Positive kernels for the spin-½ chain with Heisenberg couplings (1/2)^(r − 1) and short-range Ising bonds

Each site n ∈ ℤ has a spin Sₙ of length ½ (ħ = 1), and

H = Σₙ Σᵣ J(r) Sₙ·Sₙ₊ᵣ + Σₙ [−0.5 SᶻₙSᶻₙ₊₁],

with J(r) = (1/2)^(r − 1) for every r ≥ 1. Bound the ground-state energy per site, e, with no cut-off on the range.

Bounds are rounded outwards (lower ones down, upper ones up), and each term of a lower bound, such as the self-energy, is rounded down. Gaps and percentages come from the printed numbers.

For a block of ℓ adjacent spins with total spin T, let Q(ℓ) = T² ≥ 0. Summed over positions, it holds each pair at distance r < ℓ with weight 2(ℓ − r), and each Sₙ² with weight ℓ. Since J = 1, 1/2, 1/4, 1/8, 1/16, 1/32, … is convex, the numbers a(ℓ) = [J(ℓ − 1) − 2J(ℓ) + J(ℓ + 1)]/2 are positive: a(4) = 1/32, a(5) = 1/64, a(6) = 1/128, a(7) = 1/256, …. Per site, the sum of a(ℓ)Q(ℓ) over ℓ ≥ 4 is ½G(0) Sₙ² + Σᵣ G(r) Sₙ·Sₙ₊ᵣ, where G equals J for r ≥ 3 and continues inwards along a straight line, G(2) = 3/8, G(1) = 1/2 and G(0) = 5/8. G is called a positive kernel because this operator is nonnegative. Odd blocks have half-integer spin and Q ≥ 3/4, so it is even at least (3/4)[a(5) + a(7) + …] ≥ 0.0156.

Taking that operator out of H leaves J − G = 1/2 at r = 1 and 1/8 at r = 2, the short-range terms, and the self-energy −(5/16) Sₙ² = −15/64. Apart from that constant, this is the sum of the translates of

K = (1/4) (S₁·S₂ + S₂·S₃) + (1/8) S₁·S₃ − (1/4) (Sᶻ₁Sᶻ₂ + Sᶻ₂Sᶻ₃),

and so at least K's lowest level per site. The sectors of K begin at (1 − 4√2)/32 ≈ −0.14553 for total Sᶻ = ±½ (3 states) and 0.03125 for ±3/2 (1). So e ≥ −0.1456 − 0.2344 + 0.0156 = −0.3644.

A matrix-product state of bond dimension 24, with blocks of over 49 spins bounded piecewise by Cauchy–Schwarz, gives e ≤ −0.3177. It has ⟨Q(4)⟩ = 0.75, ⟨Q(5)⟩ = 0.81, ⟨Q(6)⟩ = 0.80, ⟨Q(7)⟩ = 0.84 and ⟨Q(12)⟩ = 0.89. Its Σ a(ℓ)[⟨Q(ℓ)⟩ − min Q(ℓ)] over 4 ≤ ℓ ≤ 49 is 0.033, which is 71% of the gap from −0.3177 down to −0.3644.

Using only blocks with ℓ ≥ 6 gives G(0), …, G(4) ≈ 0.2188, 0.1875, 0.15625, 0.1250, 0.0938, so J − G ≈ 0.8125, 0.3438, 0.1250, 0.0312. Sharing each remaining term unevenly among its copies on five spins gives

K = 0.1 S₁·S₂ + 0.30625 S₂·S₃ + 0.30625 S₃·S₄ + 0.1 S₄·S₅ + 0.02 S₁·S₃ + 0.3038 S₂·S₄ + 0.02 S₃·S₅ + 0.0625 S₁·S₄ + 0.0625 S₂·S₅ + 0.0312 S₁·S₅ − 0.08 Sᶻ₁Sᶻ₂ − 0.17 Sᶻ₂Sᶻ₃ − 0.17 Sᶻ₃Sᶻ₄ − 0.08 Sᶻ₄Sᶻ₅.

The sectors of K begin at −0.259803 for total Sᶻ = ±½, −0.211 for ±3/2 and 13/64 ≈ 0.203 for ±5/2. So e ≥ −0.2599 − 0.0821 (self-energy) + 0.0039 (odd blocks) − 0.0001 (rounding of the couplings) = −0.3382.

Below, couplings that fit in a cluster are bounded by minimizing over density matrices with equal left and right marginals. The longer ones are each set to their least value, −0.75 J(r), or absorbed in a kernel that equals J at those distances. It is the straight line, or an optimized one that may hold any squares of weighted sums of 25 adjacent spins and reweight the odd blocks. A gap is the distance to −0.3177 as a fraction of |e| ≈ 0.3177.

spins | ΣJ beyond the cluster | bond by bond | gap | straight line | gap | optimized | gap | its time
3 | 0.50 | −0.75001 | 136% | −0.3643 | 15% | −0.359 | 13% | 0.1 s
4 | 0.25 | −0.609 | 92% | −0.361 | 14% | −0.357 | 12% | 0.1 s
5 | 0.13 | −0.417 | 31% | −0.338 | 6.4% | −0.336 | 5.8% | 0.2 s
6 | 0.063 | −0.399 | 26% | −0.337 | 6.1% | −0.336 | 5.8% | 0.2 s
7 | 0.031 | −0.348 | 9.5% | −0.3274 | 3.1% | −0.3269 | 2.9% | 0.4 s
8 | 0.016 | −0.343 | 8.0% | −0.3272 | 3.0% | −0.3269 | 2.9% | 4 s

Altogether −0.3269 ≤ e ≤ −0.3177. The lower bound comes from the table's optimized entry for eight spins, by a separate certificate that is not printed. On eight spins the optimized kernel leaves a gap of 0.0092, 2.8 times smaller than the 0.0253 from bounding far bonds one by one. The kernels there, and the uncertified means of Sₙ·Sₙ₊ᵣ, are:

r | J | straight-line G | optimized G | mean with the optimized G | in the trial state
0 | – | 0.0391 | 0.0453 | – | –
1 | 1.0 | 0.0352 | 0.0399 | −0.443 | −0.413
2 | 0.50 | 0.0313 | 0.0366 | 0.155 | 0.091
3 | 0.25 | 0.0273 | 0.0315 | −0.142 | −0.069
4 | 0.13 | 0.0234 | 0.0271 | 0.122 | 0.046
5 | 0.063 | 0.0195 | 0.0226 | −0.142 | −0.035
6 | 0.031 | 0.0156 | 0.0175 | 0.155 | 0.023
7 | 0.016 | 0.0117 | 0.0132 | −0.443 | −0.019